Closed-form bounds for a benzenoid C₃₀H₁₈ hydrocarbon of seven rings in the Hubbard model

The molecule is C₃₀H₁₈, with the SMILES c1ccc2c(c1)ccc1c3cc4c(ccc5c6ccccc6ccc45)cc3ccc21. Its 30 carbons, numbered in that order, have one π orbital each, and the 36 bonds are 1–2–3–4–5–6, 7–8–…–25, 26–27–28–29–30, 1–6, 4–30, 5–7, 9–30, 10–27, 12–25, 13–26, 16–25 and 17–22. The Hamiltonian is H = −t Σ hᵢⱼ + U Σ nᵢ↑nᵢ↓, where hᵢⱼ = Σσ (c†ᵢσ cⱼσ + h.c.) hops along a bond. Here t = 1 and U = 6, so energies are in units of t.

We bracket E₀, the lowest energy of this finite lattice model with 30 π electrons, from the bond graph and its spectrum. Working figures are rounded, while bounds come from interval arithmetic.

Bounds are rounded outwards (lower ones down, upper ones up), and working figures to the nearest. Gaps and percentages come from the printed bounds, and a percentage after “at least” is rounded down.

The graph is bipartite, with the 15 atoms 1, 3, 5, 8, 10, 12, 14, 16, 18, 20, 22, 24, 26, 28 and 30 on one sublattice and 15 on the other, so by Lieb's theorem the ground state has spin 0. Its adjacency matrix A has no zero eigenvalues, and the eigenvalues are ±x, where y = x² solves y¹⁵ − 36y¹⁴ + 576y¹³ − … − 900 = 0. So x = 2.5612, 2.4348, 2.2061, 1.9506, 1.6492, 1.5289, 1.5163, 1.3274, 1.3058, 1.1424, 0.9464, 0.8346, 0.7691, 0.6052 and 0.4016. Dropping the repulsion gives E₀ ≥ −2Σx ≥ −42.360.

At half filling the repulsion equals 3Σ(nᵢ − 1)². Give each atom all of its repulsion and half of each hop. Its d neighbours act as one orbital with hopping √d/2, so that star's lowest energy is 1.5 − √(2.25 + d). With 18 of degree 2 and 12 of degree 3, E₀ ≥ −18×0.5616 − 12×0.7913 = −19.6044.

Langer and Mattis's bound splits H − 45 by spin, into two copies of Tσ + 1.5Σsᵢ(nᵢσ − ½), where Tσ is one spin's hopping and sᵢ = 2nᵢ,−σ − 1 = ±1 is conserved. With s the diagonal matrix of those signs, each is at least −½tr√(A² + 2.25 − 1.5(As + sA)). Changing sign on one sublattice reverses only the last term, so by concavity it can be dropped:
E₀ ≥ 45 − tr√(A² + 2.25) ≈ 45 − 2(2.9681 + 2.8598 + 2.6677 + 2.4607 + 2.2293 + 2.1419 + 2.1329 + 2.0030 + 1.9887 + 1.8855 + 1.7736 + 1.7166 + 1.6857 + 1.6175 + 1.5528) = −18.3676, and the certified bound is E₀ ≥ −18.368.

For upper bounds, let the two spins fill the negative levels of −A with opposite staggered potentials ±Δ. At Δ = 2.6, with ω = √(x² + Δ²), each eigenvalue ±x contributes −x²/ω to the hopping energy and Δ/ω to the total staggered moment.

x | eigenvalues | ω | x²/ω | Δ/ω
2.5612 | 2 | 3.6496 | 1.7974 | 0.7124
2.4348 | 2 | 3.5621 | 1.6643 | 0.7299
2.2061 | 2 | 3.4098 | 1.4273 | 0.7625
1.9506 | 2 | 3.2504 | 1.1706 | 0.7999
1.6492 | 2 | 3.0789 | 0.8834 | 0.8445
1.5289 | 2 | 3.0162 | 0.7750 | 0.8620
1.5163 | 2 | 3.0098 | 0.7639 | 0.8638
1.3274 | 2 | 2.9192 | 0.6036 | 0.8907
1.3058 | 2 | 2.9095 | 0.5861 | 0.8936
1.1424 | 2 | 2.8399 | 0.4596 | 0.9155
0.9464 | 2 | 2.7669 | 0.3237 | 0.9397
0.8346 | 2 | 2.7307 | 0.2551 | 0.9521
0.7691 | 2 | 2.7114 | 0.2182 | 0.9589
0.6052 | 2 | 2.6695 | 0.1372 | 0.9740
0.4016 | 2 | 2.6308 | 0.0613 | 0.9883

The hopping energy is −22.2534, and the moment per atom is m = 0.87252. Each atom's double occupancy is (1 − mᵢ²)/4, and uneven moments only lower the total, so this spin-density wave's repulsion is at most 45(1 − m²) ≈ 10.7419, and E₀ ≤ −11.511. A self-consistent unrestricted determinant reaches −11.533, with |n↑ − n↓| = 0.89 (1, 2, 3, 6, 7, 8, 11, 14, 15, 18, 19, 20, 21, 23, 24, 26, 28, 29) and 0.84 (4, 5, 9, 10, 12, 13, 16, 17, 22, 25, 27, 30) on the atoms in brackets.

A product of singlets puts the six-electron ground state on the hexagons {1, 2, 3, 4, 5, 6}, {9, 10, 27, 28, 29, 30}, {12, 13, 14, 15, 16, 25} and {17, 18, 19, 20, 21, 22} (at most −2.6485 each) and the two-electron one on 7–8 and 23–24 (3 − √13 = −0.6056 each), and leaves one electron on each of atoms 11 and 26. The other 10 bonds average to zero, so E₀ ≤ −11.805.

With the product of singlets, −18.368 ≤ E₀ ≤ −11.805, a gap of 56% of that state's binding energy from separate atoms. A matrix-product state of bond dimension 200 reaches −14.541, so at least 41% of that gap is on the upper side. Redoing the closed-form constructions at other U, with Δ retuned (to 0, the free determinant, for U ≤ 2), gives:

U | E₀ ≥ | ≤ spin-density wave | ≤ product of singlets | gap to the best of these
0.5 | −38.824 | −38.609 | −32.631 | 0.56%
1 | −35.697 | −34.859 | −29.527 | 2.4%
2 | −30.501 | −27.359 | −24.109 | 11%
4 | −23.161 | −16.496 | −16.331 | 40%
8 | −15.072 | −8.786 | −9.136 | 65%
16 | −8.511 | −4.472 | −4.733 | 80%